24 free fermions in a polyomino of 14 squares

· A · · ·
B C D E ·
F G H I ·
J K L M N

A to N are unit squares. Spinless fermions fill the lowest 24 levels λₙ of the continuum −∇² in their union, which has hard walls. Bound each level and the total energy. Which level is sin πx sin πy?

Bounds are rounded outwards (lower ones down, upper ones up). Gaps and percentages come from the printed bounds.

With area 14, the Li–Yau bound on the sum is 2π×24²/14 ≥ 258.5. Cutting the region into rectangles, and freeing each side that isn't entirely wall, lowers every level. A rectangle's levels are π² times the sum of (half-waves/length)² along x and y:

piece | size | hard on | levels/π²
A | 1×1 | left, right, top | 1 + (1/2)² = 5/4; too high: 1 + (3/2)² = 13/4
BCDEFGHIJKLM | 4×3 | left, bottom | (1/8)² + (1/6)² = 25/576; (3/8)² + (1/6)² = 97/576; (1/8)² + (1/2)² = 17/64; (3/8)² + (1/2)² = 25/64; (5/8)² + (1/6)² = 241/576; (5/8)² + (1/2)² = 41/64; (1/8)² + (5/6)² = 409/576; (7/8)² + (1/6)² = 457/576; (3/8)² + (5/6)² = 481/576; (7/8)² + (1/2)² = 65/64; (5/8)² + (5/6)² = 625/576; (9/8)² + (1/6)² = 745/576; (1/8)² + (7/6)² = 793/576; (7/8)² + (5/6)² = 841/576; (3/8)² + (7/6)² = 865/576; (9/8)² + (1/2)² = 97/64; (5/8)² + (7/6)² = 1009/576; (11/8)² + (1/6)² = 1105/576; (9/8)² + (5/6)² = 1129/576; (7/8)² + (7/6)² = 1225/576; (11/8)² + (1/2)² = 137/64; (1/8)² + (3/2)² = 145/64; too high: (3/8)² + (3/2)² = 153/64
N | 1×1 | right, bottom, top | (1/2)² + 1 = 5/4; too high: (3/2)² + 1 = 13/4

Hard partitions raise every level:

piece | size | levels/π²
A, N | 1×1 | 1 + 1 = 2; too high: 1 + 2² = 5
BCDEFGHIJKLM | 4×3 | (1/4)² + (1/3)² = 25/144; (1/2)² + (1/3)² = 13/36; (1/4)² + (2/3)² = 73/144; (3/4)² + (1/3)² = 97/144; (1/2)² + (2/3)² = 25/36; (3/4)² + (2/3)² = 145/144; (1/4)² + 1 = 17/16; 1 + (1/3)² = 10/9; (1/2)² + 1 = 5/4; 1 + (2/3)² = 13/9; (3/4)² + 1 = 25/16; (5/4)² + (1/3)² = 241/144; (1/4)² + (4/3)² = 265/144; 1 + 1 = 2; (5/4)² + (2/3)² = 289/144; (1/2)² + (4/3)² = 73/36; (3/4)² + (4/3)² = 337/144; (3/2)² + (1/3)² = 85/36; (5/4)² + 1 = 41/16; (3/2)² + (2/3)² = 97/36; 1 + (4/3)² = 25/9; (1/4)² + (5/3)² = 409/144; too high: (1/2)² + (5/3)² = 109/36

Crouzeix–Raviart levels μₙ on triangles of diameter at most h give 1/λₙ ≤ 1/μₙ + (0.1893h)² (Liu). This proves λ₂₇ ≥ 30.7, which lets the Lehmann–Goerisch method turn 26 piecewise polynomial Ritz functions into lower bounds. Level by level, there are four lower bounds and two upper ones:

n | ≥ cut | ≥ enclosing 5×4 box | ≥ Liu | ≥ Lehmann | ≤ Ritz | ≤ partitioned
1 | 0.42 | 1.01 | 1.64 | 1.65213 | 1.65214 | 1.72
2 | 1.66 | 2.19 | 3.47 | 3.48360 | 3.48361 | 3.57
3 | 2.62 | 2.86 | 4.70 | 4.72972 | 4.72974 | 5.01
4 | 3.85 | 4.04 | 6.41 | 6.43861 | 6.43863 | 6.65
5 | 4.12 | 4.16 | 6.61 | 6.63704 | 6.63705 | 6.86
6 | 6.32 | 5.94 | 9.17 | 9.23269 | 9.23271 | 9.94
7 | 7.00 | 6.02 | 9.64 | 9.71115 | 9.71118 | 10.49
8 | 7.83 | 6.93 | 10.65 | 10.70901 | 10.70902 | 10.97
9 | 8.24 | 7.13 | 11.39 | 11.46047 | 11.46049 | 12.34
10 | 10.02 | 8.78 | 12.88 | 12.96133 | 12.96135 | 14.26
11 | 10.70 | 9.10 | 13.96 | 14.06760 | 14.06763 | 15.43
12 | 12.33 | 10.26 | 14.78 | 14.87251 | 14.87253 | 16.52
13 | 12.33 | 10.48 | 15.73 | 15.83707 | 15.83709 | 18.17
14 | 12.76 | 11.44 | 16.65 | 16.77253 | 16.77255 | 19.74
15 | 13.58 | 11.86 | 18.26 | 18.41655 | 18.41658 | 19.74
16 | 14.41 | 12.33 | 19.51 | 19.67738 | 19.67744 | 19.74
17 | 14.82 | 13.42 | 19.60 | 19.73920 | 19.73921 | 19.81
18 | 14.95 | 14.82 | 19.74 | 19.92275 | 19.92280 | 20.02
19 | 17.28 | 15.42 | 22.49 | 22.71858 | 22.71874 | 23.10
20 | 18.93 | 15.81 | 22.76 | 23.01647 | 23.01656 | 23.31
21 | 19.34 | 16.18 | 24.25 | 24.48011 | 24.48042 | 25.30
22 | 20.99 | 16.67 | 25.40 | 25.69464 | 25.69497 | 26.60
23 | 21.12 | 17.00 | 25.79 | 26.06908 | 26.06959 | 27.42
24 | 22.36 | 18.97 | 27.10 | 27.42959 | 27.43038 | 28.04

Below, bracketing sums the cut and partitioned columns, and the finer Liu row and the last row sum theirs. The other rows are separate runs. Rows with a polynomial degree use Lehmann–Goerisch and Ritz, on meshes that are plain or graded towards the re-entrant corners. Liu's totals are compared with the last upper bound.

method | size | total ≥ | total ≤ | gap/upper | time
bracketing | 3 and 3 pieces | 277 | 385 | 28% | –
Liu, h = 0.35 | 636 edges | 324.7 | – | 11% | 0.1 s
Liu, h = 0.088 | 10608 edges | 362.5 | – | 0.88% | 2.4 s
degree 2 | 189 functions | no bound, as Ritz value 26 is 31.47 | 379.5 | – | 10 ms
degree 3 | 451 functions | 362.0 | 366.6 | 1.3% | 50 ms
degree 3, graded | 757 functions | 363.7 | 366.3 | 0.71% | 80 ms
degree 5, graded | 3051 functions | 365.7298 | 365.7325 | 0.00074% | 0.3 s

The function sin πx sin πy vanishes on every grid line, so 2π² = 19.739… is an exact level. Only the enclosure of λ₁₇ contains it, so it is that level, and simple. It has 14 nodal domains, where Courant's theorem allows 17.